The order of the low levels of He₂H³⁺ (isosceles triangle with apex angle 45°, R = 1.25 bohr)

Two electrons move in the continuum around fixed nuclei: He(1) and H are each a distance R from He(2), at an angle of 45°, where R = 1.25. In atomic units Ĥ = h₁ + h₂ + 1/r₁₂, with h = −∇²/2 − 2/r_He(1) − 2/r_He(2) − 1/r_H. Energies omit the nuclear repulsion, 2/0.9567 + 2/1.25 + 4/1.25 ≈ 6.891. The point group is Cs, with He(1) at (0.60, 0, 0), He(2) at (−0.59, −0.37, 0) and H at (−0.0105, 0.74, 0). Levels are numbered 1¹A′, 2¹A′, … in each sector. How much of their order can be proved?

Bounds are rounded outwards (lower ones down, upper ones up). Gaps come from the printed numbers.

The states of h below −0.93 are counted by the eigenvalues above 1 of its Birman–Schwinger kernel. Expanding that in 1518 Sturmians, with a bound on the rest, shows that eigenvalue number 15 is at most 0.957, so there are only 14: 10×a′ + 4×a″. Gaussian orbitals |i⟩ approximate those, and 6×a′ + 3×a″ more allow for correlation. Bounds on their residuals prove h ≥ Σ eᵢ|i⟩⟨i| − 0.93(1 − P), where P projects on all 23. These are the main ones used below, with their radius about the centre of charge, their mean inverse distance from each kind of centre (which shows where they sit) and their e:

orbital | √⟨r²⟩ | ⟨1/r_He(1)⟩ | ⟨1/r_He(2)⟩ | ⟨1/r_H⟩ | e
1a′ | 0.837 | 1.64 | 1.37 | 1.14 | −5.017
2a′ | 1.07 | 1.36 | 1.66 | 0.86 | −3.609
3a′ | 1.33 | 0.94 | 0.78 | 1.28 | −2.673
1a″ | 1.50 | 0.79 | 0.76 | 0.74 | −2.316
4a′ | 2.1 | 0.66 | 0.60 | 0.57 | −1.884

Without repulsion a configuration has its bare energy, the sum of its e. A state with an electron outside P is only known to lie above −5.017 − 0.93 = −5.947, a ceiling on every bound from these orbitals. Bazley's projection restores part of the repulsion: by Cauchy–Schwarz, 1/r₁₂ is at least the operator that is (Q r₁₂ Q)⁻¹ on a set Q of configurations and 0 elsewhere, so that replacement lowers every level. Here Q holds all 529 products, and the true Ĥ in the same space gives upper bounds (9.4 s). Each gap is relative to the level's distance below the one-electron ion at −5.016.

level | leading configuration (uncertified) | its bare energy | lower | upper | gap
1¹A′ | (1a′)² 97% | −5.017 − 5.017 = −10.034 | −8.964 | −8.907 | 1.5%
1³A′ | 1a′ 2a′ over 99% | −5.017 − 3.609 = −8.626 | −7.901 | −7.885 | 0.56%
2¹A′ | 1a′ 2a′ 95% | −5.017 − 3.609 = −8.626 | −7.469 | −7.370 | 4.2%
2³A′ | 1a′ 3a′ 98% | −5.017 − 2.673 = −7.690 | −6.999 | −6.983 | 0.81%
3¹A′ | 1a′ 3a′ 93% | −5.017 − 2.673 = −7.690 | −6.839 | −6.792 | 2.6%
1³A″ | 1a′ 1a″ 98% | −5.017 − 2.316 = −7.333 | −6.684 | −6.670 | 0.85%
1¹A″ | 1a′ 1a″ 94% | −5.017 − 2.316 = −7.333 | −6.583 | −6.549 | 2.2%
3³A′ | 1a′ 4a′ 97% | −5.017 − 1.884 = −6.901 | −6.394 | −6.384 | 0.73%
4¹A′ | 1a′ 4a′ 82% | −5.017 − 1.884 = −6.901 | −6.335 | −6.311 | 1.9%
5¹A′ | (2a′)² 68% | −3.609 − 3.609 = −7.218 | −6.316 | −6.251 | 5.3%

The same calculation puts every other level at −6.060 or above, so exactly 6·1 + 4·3 = 18 states lie lower, counting each level's spin and spatial degeneracy. The proved order is 1¹A′ < 1³A′ < 2¹A′ < 2³A′ < 3¹A′ < 1³A″ < 1¹A″ < 3³A′ < {4¹A′, 5¹A′}, with overlapping enclosures in braces. Repulsion puts 3³A′ below 5¹A′, although 1a′ 4a′ starts 0.317 above (2a′)².

Separate Temple–Lehmann bounds with correlated Gaussians narrow 1¹A′ to [−8.9123461, −8.9122748], 1³A′ to [−7.887209, −7.887083], 2¹A′ to [−7.38287, −7.38206], 3¹A′ to [−6.8020, −6.7995] and 1³A″ to [−6.672787, −6.672296].

Where one configuration makes up at least half of both a triplet and a singlet of the same symmetry, the best of these enclosures test Hund's rule. The means are those of the pure configuration in each spin:

configuration | levels | ⟨r₁₂⟩ | ⟨1/r₁₂⟩ | singlet − triplet | lower level
1a′ 2a′ | 1³A′, 2¹A′ | 1.50, 0.987 | 0.756, 1.37 | [0.504213, 0.505149] | triplet
1a′ 3a′ | 2³A′, 3¹A′ | 1.59, 1.32 | 0.731, 0.994 | [0.1810, 0.1995] | triplet
1a′ 1a″ | 1³A″, 1¹A″ | 1.69, 1.49 | 0.691, 0.867 | [0.089296, 0.123787] | triplet
1a′ 4a′ | 3³A′, 4¹A′ | 2.14, 2.09 | 0.542, 0.657 | [0.049, 0.083] | triplet